Weighted cluster bounds for the spinless t–V model on the chain of linked pentagons at n = 1/2

Spinless fermions move on an infinite one-dimensional lattice with sites A, B, C, D and E in each cell. Each cell's bonds, with the far end's cell offset in brackets, are of four types:
  α (in pentagons): A–B, C–D
  β (in pentagons): A–E, D–E
  γ (in pentagons): B–C
  δ (links): D–A(1)
Coordination numbers are 3 for A and D, and 2 for B, C and E.

  H = Σ_bonds [−t T_ij + V q_i q_j],

with T_ij = c†_i c_j + h.c. and q_i = n_i − ½. Here t = 1 and V = 1. There are n = 1/2 fermions per site, or 5/2 per cell, and e is the ground-state energy per site. How well do clusters of 2 to 14 sites bound e from below?

Bounds are rounded outwards (lower ones down, upper ones up). Unless stated otherwise, gaps and percentages come from the printed numbers.

Single bonds. First write H as a sum of two-site operators h.
  α, 2 per cell (1 = A, 2 = B): h = −T_12 + q_1 q_2. With N = 0 to 2 fermions the lowest levels are 0.25, −1.25 and 0.25.
  β, 2 per cell (1 = A, 2 = E): the same h as α.
  γ, 1 per cell (1 = B, 2 = C): the same h as α.
  δ, 1 per cell (1 = D, 2 = A): the same h as α.
The minima add, so e ≥ [2 × (−1.25) + 2 × (−1.25) − 1.25 − 1.25]/5 = −1.5000.

Upper bounds come from trial states. Uncorrelated sites, filled at random, have energy 0. A Hartree–Fock state with about equal densities on equivalent sites gives e ≤ −0.76885. Matrix-product states of bond dimension 16, 40 and 100 give e ≤ −0.77942, −0.77971 and −0.77973. A gap is the distance from a lower bound to −0.77973, relative to the energy 0.77973 gained over the uncorrelated sites.

Anderson's clusters. Averaging a ground state over the lattice's symmetries keeps its energy and gives equivalent terms equal means. The equivalent sites are A ~ D and B ~ C. So if a cluster operator h has the same total coefficient, for each type of term, as one cell of H − μ Σ q_i, then 5e = ⟨h⟩, which is at least the lowest level λ of h over all sectors of particle number. Each bound has its own best μ, and a cluster's means refer to a mixture of the lowest states of h with the right density. Several clusters (I, II, …) may share h, and then their λ add. In equal sharing, each of them counts once for every symmetric copy that it has per cell. The table gives the lower bound on e when each total is shared equally, and when the shares are optimized. Sites are named by position, so B1 is site B of cell 1.
row | sites | shape | bonds | largest sector | equal weights | optimized | gap | seconds
(a) | A0 B0 E0; A0 B0 C0; C0 D0 A1 | path; path; path | 1α 1β; 1α 1γ; 1α 1δ | 3 | −1.09541 | −1.08487 | 39% | <0.1
(b) | A0 B0 C0; D0 E0 A1; A0 D0 E0 | path; path; path | 1α 1γ; 1β 1δ; 2β | 3 | −1.04828 | −1.04828 | 34% | <0.1
(c) | C0 D0 E0 A1; A0 B0 C0 E0; A0 B0 D0 E0 | star; path; path | 1α 1β 1δ; 1α 1β 1γ; 1α 2β | 6 | −1.02049 | −0.90382 | 16% | <0.1
(d) | C0 D0 E0 A1; A0 B0 C0 D0; A0 B0 D0 E0 | star; path; path | 1α 1β 1δ; 2α 1γ; 1α 2β | 6 | −0.97750 | −0.90382 | 16% | <0.1
(e) | B0 C0 D0 E0 A1; A0 B0 C0 D0 E0 | tree; 5-ring | 1α 1β 1γ 1δ; 2α 2β 1γ | 10 | −0.89939 | −0.83831 | 7.5% | 0.1
(f) | A0 B0 C0 D0 E0 A1 | 5-ring, one dangling site | 2α 2β 1γ 1δ | 20 | −0.87750 | −0.83527 | 7.1% | <0.1
(g) | A0 B0 C0 D0 E0 A1 B1 | 5-ring, two dangling sites | 3α 2β 1γ 1δ | 35 | −0.88310 | −0.83130 | 6.6% | 0.1
(h) | D0 A1 B1 C1 D1 E1 A2 | 5-ring, two dangling sites | 2α 2β 1γ 2δ | 35 | −0.82360 | −0.81226 | 4.2% | <0.1
(i) | A0 B0 C0 D0 E0 A1 B1 E1 | 5-ring, three dangling sites | 3α 3β 1γ 1δ | 70 | −0.83795 | −0.80394 | 3.1% | 0.2
(j) | A0 B0 C0 D0 E0 A1 B1 C1 E1 | 5-ring, four dangling sites | 3α 3β 2γ 1δ | 126 | −0.83578 | −0.80354 | 3.1% | 0.3
(k) | C0 D0 E0 A1 B1 C1 D1 E1 A2 | 5-ring, four dangling sites | 3α 3β 1γ 2δ | 126 | −0.86144 | −0.80364 | 3.1% | 0.3
(l) | A0 B0 C0 D0 E0 A1 B1 C1 D1 E1 | two 5-rings | 4α 4β 2γ 1δ | 252 | −0.84884 | −0.79952 | 2.5% | 0.3
(m) | A0 B0 C0 D0 E0 A1 B1 C1 D1 E1 A2 B2 | two 5-rings, two dangling sites | 5α 4β 2γ 2δ | 924 | −0.84854 | −0.79338 | 1.8% | 2
(n) | D0 A1 B1 C1 D1 E1 A2 B2 C2 D2 E2 A3 | two 5-rings, two dangling sites | 4α 4β 2γ 3δ | 924 | −0.82257 | −0.79288 | 1.7% | 0.8
(o) | A0 B0 C0 D0 E0 A1 B1 C1 D1 E1 A2 B2 C2 E2 | two 5-rings, four dangling sites | 5α 5β 3γ 2δ | 3432 | −0.82078 | −0.79169 | 1.5% | 15
(p) | C0 D0 E0 A1 B1 C1 D1 E1 A2 B2 C2 D2 E2 A3 | two 5-rings, four dangling sites | 5α 5β 2γ 3δ | 3432 | −0.83198 | −0.78917 | 1.2% | 14
With equal weights (g), (i), (j), (k), (l), (m) and (p) each lose to some smaller cluster. Optimized, (h) with 7 sites beats every equal-weight row.

Number the sites as listed, from 1. Row (a) has bonds α 12, β 13 in I, α 12, γ 23 in II and α 12, δ 23 in III. Its optimized weights, at μ = 0, round to
  h on I = −T_12 − 2 T_13 + q_1 q_2 + 2 q_1 q_3.
  h on II = −0.5 T_12 − T_23 + 0.5 q_1 q_2 + q_2 q_3.
  h on III = −0.5 T_12 − T_23 + 0.5 q_1 q_2 + q_2 q_3.
With 0, 1, 2, … fermions the lowest levels are about 0.75, −2.712, −2.712, 0.75 on I; 0.37, −1.356, −1.356, 0.37 on II; 0.37, −1.356, −1.356, 0.37 on III. The proved minima give e ≥ [−2.71218 − 1.35609 − 1.35609]/5 ≥ −1.08488. Keeping more decimals of the minima gives −1.08487.

Row (e) has bonds α 23, β 34, γ 12, δ 35 in I and α 12 34, β 15 45, γ 23 in II. Its optimized weights, at μ = −0.45, round to
  h on I = −0.67 T_23 − 1.04 T_34 − 0.07 T_12 − T_35 + 0.56 q_2 q_3 + 0.72 q_3 q_4 − 0.11 q_1 q_2 + q_3 q_5 + 0.24 q_3 + 0.06 q_5 + 0.02 q_2.
  h on II = −1.33(T_12 + T_34)/2 − 0.96(T_15 + T_45)/2 − 0.93 T_23 + 1.44(q_1 q_2 + q_3 q_4)/2 + 1.28(q_1 q_5 + q_4 q_5)/2 + 1.11 q_2 q_3 + 0.6(q_1 + q_4)/2 + 0.88(q_2 + q_3)/2 + 0.45 q_5.
The levels are about 0.38, −1.864, −1.864, −1.862, −1.861, 0.70 on I; −0.01, −1.80, −2.331, −2.328, −0.64, 1.92 on II. The proved minima give e ≥ [−1.86430 − 2.33115]/5 = −0.83909. A separate certificate, not shown, has less rounded coefficients, and its own minima over all particle numbers give −0.83831.

Row (f) has bonds α 12 34, β 15 45, γ 23, δ 46. Its optimized weights, at μ = −0.57, round to
  h = −0.7 T_12 − 1.3 T_34 − 0.44 T_15 − 1.56 T_45 − T_23 − T_46 + 0.67 q_1 q_2 + 1.33 q_3 q_4 + 0.75 q_1 q_5 + 1.25 q_4 q_5 + q_2 q_3 + q_4 q_6 + 0.36 q_1 + 0.7 q_4 + 0.08 q_6 + 0.55 q_2 + 0.59 q_3 + 0.57 q_5.
The levels are about 0.07, −3.09, −4.168, −4.177, −3.75, −1.44, 2.92. The proved minimum gives e ≥ −4.17667/5 ≥ −0.83534. A separate certificate with less rounded coefficients gives −0.83527.

Row (j) has bonds α 12 34 67, β 15 45 69, γ 23 78, δ 46. In its certificate, at μ = −0.53, h is the sum over rows of the coefficient times the average of the operators.
operators | equal share | mean at equal shares (uncertified) | optimized coefficient, rounded
T_ij on α bonds, total −2:
  T_12 | 1/3 | 0.52 | −0.64
  T_34 | 1/3 | 0.51 | −1.03
  T_67 | 1/3 | 0.37 | −0.33
T_ij on β bonds, total −2:
  T_15 | 1/3 | 0.76 | −0.52
  T_45 | 1/3 | 0.39 | −0.94
  T_69 | 1/3 | 0.62 | −0.54
T_ij on γ bonds, total −1:
  T_23 | 1/2 | 0.68 | −0.97
  T_78 | 1/2 | 0.91 | −0.03
q_i q_j on α bonds, total 2:
  q_1 q_2 | 1/3 | −0.09 | 0.68
  q_3 q_4 | 1/3 | −0.09 | 1.03
  q_6 q_7 | 1/3 | −0.06 | 0.29
q_i q_j on β bonds, total 2:
  q_1 q_5 | 1/3 | −0.16 | 0.68
  q_4 q_5 | 1/3 | −0.06 | 0.96
  q_6 q_9 | 1/3 | −0.12 | 0.36
q_i q_j on γ bonds, total 1:
  q_2 q_3 | 1/2 | −0.13 | 1.04
  q_7 q_8 | 1/2 | −0.21 | −0.04
q_i on A and D, total 1.06:
  q_1 | 1/3 | −0.00007 | 0.3
  q_4 | 1/3 | −0.04 | 0.59
  q_6 | 1/3 | −0.01 | 0.17
q_i on B and C, total 1.06:
  q_2 | 1/4 | 0.01 | 0.53
  q_3 | 1/4 | 0.10 | 0.52
  q_7 | 1/4 | 0.01 | 0.01
  q_8 | 1/4 | −0.03 | 0
q_i on E, total 0.53:
  q_5 | 1/2 | 0.08 | 0.52
  q_9 | 1/2 | −0.10 | 0.01
The terms that leave no choice add −T_46 + q_4 q_6.
The levels are about 0.17, −2.41, −3.61, −4.011, −4.017, −4.019, −4.013, −2.96, −0.74, 2.82. The proved minimum gives e ≥ −4.01864/5 ≥ −0.80373. A separate certificate with less rounded coefficients gives −0.80354. Equal weights let ⟨T_15⟩ exceed ⟨T_45⟩ by 0.37, and the optimum brings both to about 0.61.

Reweighting (j) gains 0.03224, or 58% of its gap at equal weights. By the unrounded bounds of separate runs, reweighting only T_ij gives 55% of that gain, only q_i q_j gives 42% and only q_i gives 17%. Reweighting all but T_ij gives 70%, all but q_i q_j gives 86% and all but q_i gives 59%.

The gap 0.02381 of (j) splits among the terms of H by the difference of their uncertified means:
term | coefficient per site | mean in the bound | in the best trial state | part of the gap
T_ij on α bonds | −0.4 | 0.357 | 0.359 | −0.001
T_ij on β bonds | −0.4 | 0.606 | 0.588 | 0.007
T_ij on γ bonds | −0.2 | 0.852 | 0.848 | 0.001
T_ij on δ bonds | −0.2 | 0.596 | 0.542 | 0.011
q_i q_j on α bonds | 0.4 | −0.0544 | −0.0541 | 0.0001
q_i q_j on β bonds | 0.4 | −0.115 | −0.110 | 0.002
q_i q_j on γ bonds | 0.2 | −0.193 | −0.190 | 0.001
q_i q_j on δ bonds | 0.2 | −0.112 | −0.096 | 0.003

Result: −0.78917 ≤ e ≤ −0.77973, a gap of 1.2%. The lower bound comes from row (p), by a separate certificate that is not shown. The best mean-field energy found, −0.76885, is too high by 0.01088 to 0.02032.